Borromean windows of AABC and its parts, in Morse wells

Particles move in the three-dimensional continuum at zero total momentum, with H = Σkᵢpᵢ² + gΣxᵢⱼ v(rᵢⱼ), p = −i∇ and v(r) = 3 exp(−2r) − exp(−r). Here k = ħ²/2m is 1/10 for A, 1 for B and 1 for C, and x is 0.15 for AA, 1 for AB, 0.85 for AC and 0 for BC. Like particles are bosons. For AAB, AAC, ABC and AABC, numbered as written, bound the critical g above which H has negative spectrum. Which can be bound while none of their parts is?

Bounds are rounded outwards (lower ones down, upper ones up), which can only narrow a proved window. The table's ratios come from the printed bounds, and are also rounded outwards.

Counting nodes at zero energy shows that p² + gv first binds at g₀ ∈ [3.1332, 3.1333]. So a pair binds at g₀(kᵢ + kⱼ)/x, which is in [4.177, 4.178] for AA, [3.446, 3.447] for AB and [4.054, 4.055] for AC.
If the kinetic energy T is at least Σaᵢⱼpᵢⱼ², with each pᵢⱼ conjugate to rᵢⱼ, then H ≥ 0 for g ≤ g₀ min(a/x). The naive shares (kᵢ + kⱼ)/(number of bodies − 1) drop each pair's overall motion, and Hall and Post's (kᵢ + kⱼ)(mᵢ + mⱼ)/Σm do not. Better still, take a simplex with squared edges Dᵢⱼ, put (Dⱼₗ − Dᵢₗ)/2Dᵢⱼ of each spectator's pₗ into pᵢⱼ, match T whenever pᵢ = −pⱼ and the rest vanish, and tune D until a is nearly proportional to x. Shares and their equations are exact rationals, used unrounded, and decimals of a/x are rounded down. In the other direction, a trial state has negative energy above g = ⟨T⟩/⟨−Σxv⟩.

AAB. For AA and AB, the naive a/x = (2/3, 11/20) gives 1.723, and Hall and Post's (1.269, 0.5761) gives 1.805. Edges D₁₂ = 11 and D₁₃ = 21 give p₁₂ = (p₁ − p₂)/2 and p₁₃ = (p₁ − p₃)/2 + (5/21)p₂. Matching needs
a₁₂ + 0.1372 a₁₃ ≈ 0.2
(1/4) a₁₂ + 1.5448 a₁₃ ≈ 1.1
so T ≈ 0.1046 p₁₂² + 0.6951 (p₁₃² + p₂₃²). Now a/x ≥ (0.6975, 0.6951), and nothing binds up to 2.177.

AAC. For AA and AC, the naive a/x = (2/3, 11/17) gives 2.027, and Hall and Post's (1.269, 0.6778) gives 2.123. Edges D₁₂ = 14 and D₁₃ = 29 give p₁₂ = (p₁ − p₂)/2 and p₁₃ = (p₁ − p₃)/2 + (15/58)p₂. Matching needs
a₁₂ + 0.1165 a₁₃ ≈ 0.2
(1/4) a₁₂ + 1.5755 a₁₃ ≈ 1.1
so T ≈ 0.1209 p₁₂² + 0.6790 (p₁₃² + p₂₃²). Now a/x ≥ (0.8058, 0.7988), and nothing binds up to 2.502.

ABC. For AB and AC, the naive a/x = (11/20, 11/17) gives 1.723, and Hall and Post's (1.008, 1.186) gives 3.158. Better, C's motion relative to AB has the kinetic coefficient 12/11, which its own pairs can share, and that holds them unbound up to g₀ × (12/11)/0.85 ≥ 4.021. So AB's bound, 3.446, applies to ABC too.

AABC. For AA, AB and AC, the naive a/x = (4/9, 11/30, 0.4313) gives 1.148, and Hall and Post's (40/33, 11/20, 11/17) gives 1.723. Edges D₁₂ = 61, D₁₃ = 122, D₁₄ = 299 and D₃₄ = 383 give p₁₂ = (p₁ − p₂)/2, p₁₃ = (p₁ − p₃)/2 + (1/4)p₂ + (21/61)p₄, p₁₄ = (p₁ − p₄)/2 + (119/299)p₂ + (261/598)p₃ and p₃₄ = (p₃ − p₄)/2 + (177/766)(p₁ + p₂). Matching needs
a₁₂ + (1/8) a₁₃ + 0.0208 a₁₄ ≈ 0.2
(1/4) a₁₂ + (25/16) a₁₃ + 0.0055 a₁₄ + 0.0723 a₃₄ ≈ 1.1
(1/4) a₁₂ + 0.0331 a₁₃ + 1.8064 a₁₄ + 0.5345 a₃₄ ≈ 1.1
1.4256 a₁₃ + 1.7539 a₁₄ + a₃₄ ≈ 2
so T ≈ 0.1022 p₁₂² + 0.6854 (p₁₃² + p₂₃²) + 0.5812 (p₁₄² + p₂₄²) + 0.003581 p₃₄². Now a/x ≥ (0.6815, 0.6854, 0.6837), and nothing binds up to 2.135.

Sums of correlated Gaussians (their number and time in brackets) give upper bounds. A cluster also has negative spectrum once any part of it does, which gives the better upper bound 3.447 for ABC (from AB). The last column is the critical g relative to the g at which one of the cluster's pairs first binds, so it is at most 1.
cluster | critical g ≥ | ≤, small basis | ≤, large basis | ratio
AAB | 2.177 | 2.637 (8, 0.3 s) | 2.616 (32, 2.4 s) | [0.631, 0.760]
AAC | 2.502 | 3.035 (8, 0.2 s) | 3.009 (32, 1.5 s) | [0.617, 0.743]
ABC | 3.446 | 3.632 (8, 0.1 s) | 3.459 (32, 0.7 s) | [0.999, 1.000]
AABC | 2.135 | 2.659 (10, 0.5 s) | 2.597 (48, 9.3 s) | [0.619, 0.754]
AAB is bound with no bound part for 2.616 < g ≤ 3.446. AAC is bound with no bound part for 3.009 < g ≤ 4.054. ABC has exactly the critical g of AB, and so no window. AABC has negative spectrum before any pair does, but AAB is only excluded up to 2.177, so which of them binds first is undecided.